Frustrating spins 1/2 on an 8-site fragment of the face-centred cubic lattice

All 8 sites have spin s = 1/2. H = Σ J Sᵢ·Sⱼ over 14 bonds:
J = 1 on 1–4, 1–5, 2–4, 2–5, 3–5, 4–6, 4–7, 5–8
J = x on 1–2, 1–3, 2–6, 3–8, 4–5, 6–7
As x rises from 0, bound the first point x* at which the ground state's total spin changes.

Bounds are rounded outwards (lower ones down, upper ones up), and the intercepts and slopes of the states' lines are rounded up. Percentages come from the printed bounds.

Write H = A + xB. For x ≤ 0, Lieb–Mattis applies to the sublattices {1,2,3,6,7,8} and {4,5}, of spins 6×1/2 = 3 and 2×1/2 = 1, so S = 2. Let E be the lowest energy with S = 2, and F that of the other 4 sectors. Certified diagonalization (<0.1 s) gives, at x = 0:
S | multiplets | energy ≥ | slope ⟨B⟩ ≤
0 | 14 | −2.351 | 0.748
1 | 28 | −2.689 | 1.070
2 | 20 | −2.957 | 1.394
3 | 7 | −0.781 | 1.459
4 | 1 | 1.999 | 1.501

Split B into solvable pieces, with S(…) summing spins:
  S₃·S(1,8) ≥ −(1/2)×(1 + 1) = −1; likewise S₆·S(2,7)
  S₁·S₂ ≥ −(1/2)×(1/2 + 1) = −0.75
  S₄·S₅ ≥ −(1/2)×(1/2 + 1) = −0.75
So B ≥ −2×1 − 0.75 − 0.75 = −3.5. By Weyl, F ≥ −2.689 − 3.5x while E's state at x = 0 gives E ≤ −2.956 + 1.394x, so x* ≥ 0.267/4.894 ≥ 0.0545.

E and F are concave, so they lie above their chords and below their states' lines ⟨A⟩ + x⟨B⟩. The spin holds while one of E's lines is under F's chords, and has changed once one of F's lines is under E's chords. A coarse scan first finds the spin changed at x = 0.5, so start there.
x = 0.5: E ≥ −2.276 with line −2.932 + 1.315x, and F ≥ −2.694 (S = 0) with line −1.919 − 1.547x.
  −2.956 + 1.394x minus F's chord is −0.267 at 0 and 0.435 at 0.5, so x* ≥ 0.5×0.267/0.702 ≥ 0.19.
  −1.919 − 1.547x minus E's chord is 1.038 at 0 and −0.4165 at 0.5, so x* ≤ 0.5×1.038/1.4545 ≤ 0.36.
x = 0.3: E ≥ −2.544 with line −2.95 + 1.359x, and F ≥ −2.509 (S = 1) with line −2.483 − 0.083x.
  [0, 0.3] is safe: at worst, at 0.3, −2.542 < −2.509.
  −2.95 + 1.359x minus F's chord is −0.0333 at 0.3 and 0.4235 at 0.5, so x* ≥ 0.3 + 0.2×0.0333/0.4568 ≥ 0.314.
  −2.483 − 0.083x minus E's chord is 0.0361 at 0.3 and −0.2485 at 0.5, so x* ≤ 0.3 + 0.2×0.0361/0.2846 ≤ 0.326.
x = 0.33: E ≥ −2.5026 with line −2.9491 + 1.3534x, and F ≥ −2.5127 (S = 1) with line −2.4561 − 0.171x.
  −2.9491 + 1.3534x minus F's chord is −0.03408 at 0.3 and 0.010222 at 0.33, so x* ≥ 0.3 + 0.03×0.03408/0.044302 ≥ 0.3230.
  −2.4561 − 0.171x minus E's chord is 0.0366 at 0.3 and −0.00993 at 0.33, so x* ≤ 0.3 + 0.03×0.0366/0.04653 ≤ 0.3236.

So 0.3230 ≤ x* ≤ 0.3236. The width is 0.19% of the lower end, and Weyl's bound reached 17% of that end. To first order in x, S = 1 would cross at (−2.689 + 2.957)/(1.394 − 1.07) ≈ 0.827. Classical spins start to cant near 0.308. Further diagonalization finds a ground state with S = 1 at x = 0.325; S = 0 at x = 0.5, 1, 1.5, 2, 3, 5 and 10.